A ±J spin glass on the maple-leaf lattice, repeating every 24 sites

The infinite maple-leaf lattice consists of the integer points (x, y) with x + 3y not divisible by 7, with metric R² = x² + xy + y². Spins σ = ±1 have H = −Σ J σσ′, with bonds on the pairs at R² = 1. The couplings have periods (6,−2) and (2,4). A cell's sites are a (4,−1), b (5,−1), c (1,0), d (2,0), e (3,0), f (4,0), g (5,0), h (0,1), i (1,1), j (2,1), k (3,1), l (5,1), m (6,1), n (0,2), o (2,2), p (3,2), q (4,2), r (5,2), s (6,2), t (1,3), u (2,3), v (3,3), w (4,3), x (1,4). Two letters name a bond, which may cross into the next cell. Unless listed, J = 1.

Sample 1: J = −1 on ab, as, ax, bh, ci, cw, di, gl, ij, jk, lr, mr, mt, pu, pv, qr, uv.
Sample 2: J = −1 on ax, bf, bg, bx, ch, ci, di, gh, gl, gn, hn, ij, jk, lq, lr, mn, ot, ou, qr, sx, tu.
Sample 3: J = −1 on bg, cw, dw, fg, fk, kp, lq, lr, ot, pv, rs, st, tu.
Sample 4: J = −1 on as, bh, bx, cd, ci, cv, ef, hi, jo, kp, ln, lr, st, sx, ux.

Bound each sample's ground-state energy per cell, E₀, over all configurations of the infinite lattice.

Per cell, E = −S + 2W, where S is the sum of the strengths |J|, and W is that sum over the broken (positive) terms. A loop with a negative product of J is frustrated: it must break a bond. If such loops are weighted so that those through each term add to at most its strength, their total weight is at most W. Those tried here repeat no letter, and loops must close in the infinite lattice.

Sample 1 has S = 60. Its shortest candidates have 3 terms (abf, bgh, cdw, chi, cvw, ejk, gln, jko, mrs, mst, opu, pqv, puv, qrw), and the best weights give W ≥ 10. Breaking ab, bg, ch, cw, gl, jk, ms, pq, pu, qr in every cell would pay for these, but gives afbx no break. Allowing up to 4, 5, 6, 7, 8 terms (35, 61, 99, 150, 279 candidates) gives 10, 10, 10, 21/2, 11.
The certificate puts weight 1 on mst; 1/2 on bgh, cdw, cvw, ejk, jko, opu, pqv, qrw, afbx, abfe, abgf, cdih, chni, ghnl, glmn, oput, aedwrs, bhicvux, kouvwqp, fgnlqvpk. So E₀ ≥ −60 + 2·11 = −38.
Setting σ = +1 only on b, i, l, m, n, q, v, w, and reversing all spins with each step of (2,4), breaks bf, bg, cw, gn, hi, hn, jk, ms, pq, pu, rw, so W = 11 and E₀ = −38. The shortest loops proved 91% of W. A ground state can break terms with spare strength only at zero density, and here these are as, ax, de, di, dj, ef, ej, ek, fk, ij, in, jo, lm, lq, lr, mn, mr, ot, qr, rs, sx, tu, tx, ux.

Sample 2 has S = 60. Its shortest candidates have 3 terms (abf, ejk, ghn, hin, jko, lmn, lmr, lqr, opu, otu, qrw, stx, tux), and the best weights give W ≥ 7. Breaking ab, hn, jk, lm, ou, qr, tx in every cell would pay for these, but gives afbx no break. Allowing up to 4, 5, 6 terms (29, 53, 86 candidates) gives 15/2, 8, 9.
The certificate puts weight 1 on ejk, ghn, lmr, opu, qrw, stx, abgf, aefbx, ijotmn. So E₀ ≥ −60 + 2·9 = −42.
Setting σ = −1 only on a, b, h, i, l, m, n, r, s, t breaks ae, af, hn, jk, lr, mn, ou, rw, tx, so W = 9 and E₀ = −42. The shortest loops proved 78% of W.

Sample 3 has S = 60. Its shortest candidates have 3 terms (bgh, cvw, efk, kop, lmr, mrs, mst, pqv, puv, stx, tux), and the best weights give W ≥ 8.
The certificate puts weight 1 on bgh, cvw, efk, kop, lmr, mst, pqv, tux. So E₀ ≥ −60 + 2·8 = −44.
Setting σ = +1 only on g, l, m, s, t, and reversing all spins with each step of (6,−2) or (2,4), breaks bh, cv, fk, kp, mr, mt, pv, tx, so W = 8 and E₀ = −44.

Sample 4 has S = 60. Its shortest candidates have 3 terms (abx, aef, bgh, cdw, cvw, efk, gln, hin, jko, kop, lmn, lmr, lqr, mst, tux), and the best weights give W ≥ 10. Breaking ab, bg, cw, ef, hi, ko, ln, lr, ms, tu in every cell would pay for these, but gives afbx no break. Allowing up to 4, 5, 6 terms (34, 58, 91 candidates) gives 10, 10, 11.
The certificate puts weight 1 on abx, bgh, cvw, efk, hin, jko, lmn, lqr, mst, tux, aedwrs. So E₀ ≥ −60 + 2·11 = −38.
Setting σ = +1 only on d, e, i, j, k, x, and reversing all spins with each step of (2,4), breaks ae, bh, bx, cw, fk, in, ko, ln, lr, st, tx, so W = 11 and E₀ = −38. The shortest loops proved 91% of W. Strength is spare on af, bf, cd, ch, ci, di, dj, ej, fg, gl, gn, ij, kp, mr, op, ot, ou, pq, pu, pv, qv, qw, sx, uv.

All this took 0.6 s, with the cell's loops already listed.